The 5gφ level of LiH³⁺ at R = 2.5 bohr

An electron in ℝ³ has H = −½Δ − 3/r_A − 1/r_B in atomic units, with A and B fixed 2.5 apart. In ξ = (r_A+r_B)/2.5 and η = (r_B−r_A)/2.5, 5gφ has axial angular momentum m = 3, no node in ξ and one node in η. We enclose the 5gφ eigenvalue E.

Bounds are rounded outwards (lower ones down, upper ones up). Gaps and percentages come from the printed numbers, unless stated otherwise.

At R = 0 the level is the 5g state of charge 4, at −8/25. 4fφ and 5gφ never cross, so at large R they end at −9/32 (n = 4 on A) and −9/50 (n = 5 on A), 5gφ with parabolic numbers n₁ = 0, n₂ = 1. The united-atom series −8/25 + (8/20625)R² estimates −0.31758, without proof.

With E = −(8/25)p², 2r_Ar_B(H−E) splits into
X = −∂(ξ²−1)∂ + 9/(ξ²−1) + p²(ξ²−1) − 10ξ on ξ > 1 and Y = −∂(1−η²)∂ + 9/(1−η²) + p²(1−η²) − 5η on |η| < 1.
Let α be X's lowest eigenvalue, and β Y's second. Both grow with p, and they cancel at the p of 5gφ. So any p and λ with α ≥ λ ≥ −β prove E ≥ −(8/25)p², and the reverse inequalities prove the reverse.

For a lower bound take p = 1 and λ = −20.5, and put ν = 10/2p = 5 and x = 2(ξ−1). Expand in Laguerre functions, f = x^(3/2) e^(−x/2) Σ cₖLₖ⁽³⁾(x), whose squared norms go as the binomials C(k+3,3). X is the diagonal 4(k+2) − ν(ν−1) − 10, plus D†D with D = x d/dx + x/2 − 4, minus 9/(x+4). D†D is a sum of squares that link neighbouring k. The last term is −9/4 plus more squares, since f²x/(x+4) is the minimum of (f−d)² + xd²/4 over a second series d with coefficients dₖ. Dropping the squares that reach k ≥ 3 can only lower X + 20.5. It leaves a diagonal tail ≥ 8.25 and this form, exact in the proof and rounded here:
−3.75c₀² + c₁² + 42.5c₂² + (2.5c₀ + 4c₁)² + 4(1.5c₁ + 5c₂)² + 2.25(c₀ − d₀)² + 9(c₁ − d₁)² + 22.5(c₂ − d₂)² + 2.25(d₀ − d₁)² + 11.25(d₁ − d₂)².
Gaussian elimination, here and below on the exact form, gives the pivots 4.50 (d₀), 3.63 (c₀), 21.0 (d₁), 5.76 (c₁), 26.0 (d₂), 7.34 (c₂). Each negative one counts an eigenvalue under λ, and with no negative pivot, α ≥ −20.5.

On series Σ (2l+1)uₗPₗ⁽³⁾(η) of associated Legendre functions, Y − 20.5 has the form Σ C(l+3,6)[(2l+1)(l²+l−25.5)uₗ² + 5(l+4)(uₗ−uₗ₊₁)² + (l+4)(l+5)(uₗ−uₗ₊₂)²/(2l+3)]. Dropping the squares that reach l ≥ 8 leaves a tail ≥ 46.5 and this symmetric 5×5 band matrix:
l | diagonal | to l+1 | to l+2 | pivot
3 | −53.28 | −35 | −6.222 | −53.3
4 | 14.32 | −280 | −45.82 | 37.3
5 | 3126 | −1260 | −193.8 | 1086
6 | 23524 | −4200 | – | 21115
7 | 100469 | – | – | 99481
With one negative pivot, β ≥ 20.5 and E ≥ −(8/25)(1)² ≥ −0.3200.

For an upper bound keep every square, but set the coefficients with k ≥ 3 or l ≥ 8 to zero, which can only raise α and β. At p = 0.995, λ = −20.68 and ν = 1000/199, X + 20.68 gives
−3.837c₀² + 0.5730c₁² + 41.23c₂² + (2.525c₀ + 4c₁)² + 4(1.525c₁ + 5c₂)² + 10(0.5251c₂)² + 2.25(c₀ − d₀)² + 9(c₁ − d₁)² + 22.5(c₂ − d₂)² + 2.261(d₀ − d₁)² + 11.31(d₁ − d₂)² + 33.92d₂²,
which is about −2.7 at (d₀, c₀, d₁, c₁, d₂, c₂) = (7, 16, −2, −6, 0, 1), so α < −20.68. Y − 20.68 gives Σ C(l+3,6)[(2l+1)(l²+l−25.68)uₗ² + 5(l+4)(uₗ−uₗ₊₁)² + 0.990025(l+4)(l+5)(uₗ−uₗ₊₂)²/(2l+3)]:
l | diagonal | to l+1 | to l+2 | pivot
3 | −54.60 | −35 | −6.160 | −54.6
4 | 2.521 | −280 | −45.36 | 25.0
5 | 3069 | −1260 | −191.9 | 15.9
6 | 23937 | −4200 | – | −171117
7 | 113064 | – | – | 114532
With 2 negative pivots, β < 20.68 and E < −0.3168.

Keeping N Laguerre and L Legendre terms, and tuning p, gives these bounds on E. The spreads are the distances between the two bounds on α, and on β, at the true p.
N | L | α spread | β spread | lower | upper | gap/(−E) | time
0 | 0 | – | – | −0.481 | none | – | 9 ms
2 | 3 | 1 | 0.9 | −0.337 | −0.310 | 8.5% | 10 ms
3 | 5 | 0.01 | 0.0005 | −0.31737 | −0.31722 | 0.047% | 10 ms
4 | 5 | 5×10⁻⁵ | 0.0005 | −0.3172980 | −0.3172910 | 0.0022% | 8 ms
4 | 7 | 5×10⁻⁵ | 3×10⁻⁸ | −0.31729180 | −0.31729110 | 0.00022% | 9 ms
5 | 7 | 2×10⁻⁶ | 3×10⁻⁸ | −0.317291482 | −0.317291459 | 7.2×10⁻⁶% | 8 ms
The first row, with no squares, solves 8p + 5/p − 25/p² = −2.75. With long cuts but one whole group of squares omitted, the bound is −0.399 without 5(1−η) (26% too low), −0.353 without D†D (11% too low), −0.337 without the differences of the dₖ (6.2% too low) and −0.328 without p²(1−η²) (3.4% too low). The estimate −0.31758 was 0.091% too low.

Uncertified, the eigenfunctions of X and Y for 5gφ have ⟨ξ⟩ = 4.695, ⟨ξ²⟩ = 24.22, ⟨η⟩ = 0.023 and ⟨η²⟩ = 0.267. So ⟨1/r_A⟩ = (4/5)(4.695 + 0.023)/(24.22 − 0.267) = 0.158, ⟨1/r_B⟩ = (4/5)(4.695 − 0.023)/(24.22 − 0.267) = 0.156. Their unrounded values give ⟨−½Δ⟩ = 0.311 and, by the virial theorem, dE/dR = 0.0023.

Changing the number of η nodes from 1, cuts that reach a gap of 0.01% before rounding give:
level | ξ, η nodes | p | N | L | E
4fφ | 0, 0 | 1.2 | 3 | 4 | [−0.47180, −0.47175]
5gφ | 0, 1 | 1.0 | 4 | 5 | [−0.31730, −0.31729]
6hφ | 0, 2 | 0.83 | 4 | 6 | [−0.22239, −0.22236]
7iφ | 0, 3 | 0.71 | 5 | 7 | [−0.16355, −0.16354]
8kφ | 0, 4 | 0.63 | 6 | 7 | [−0.12520, −0.12518]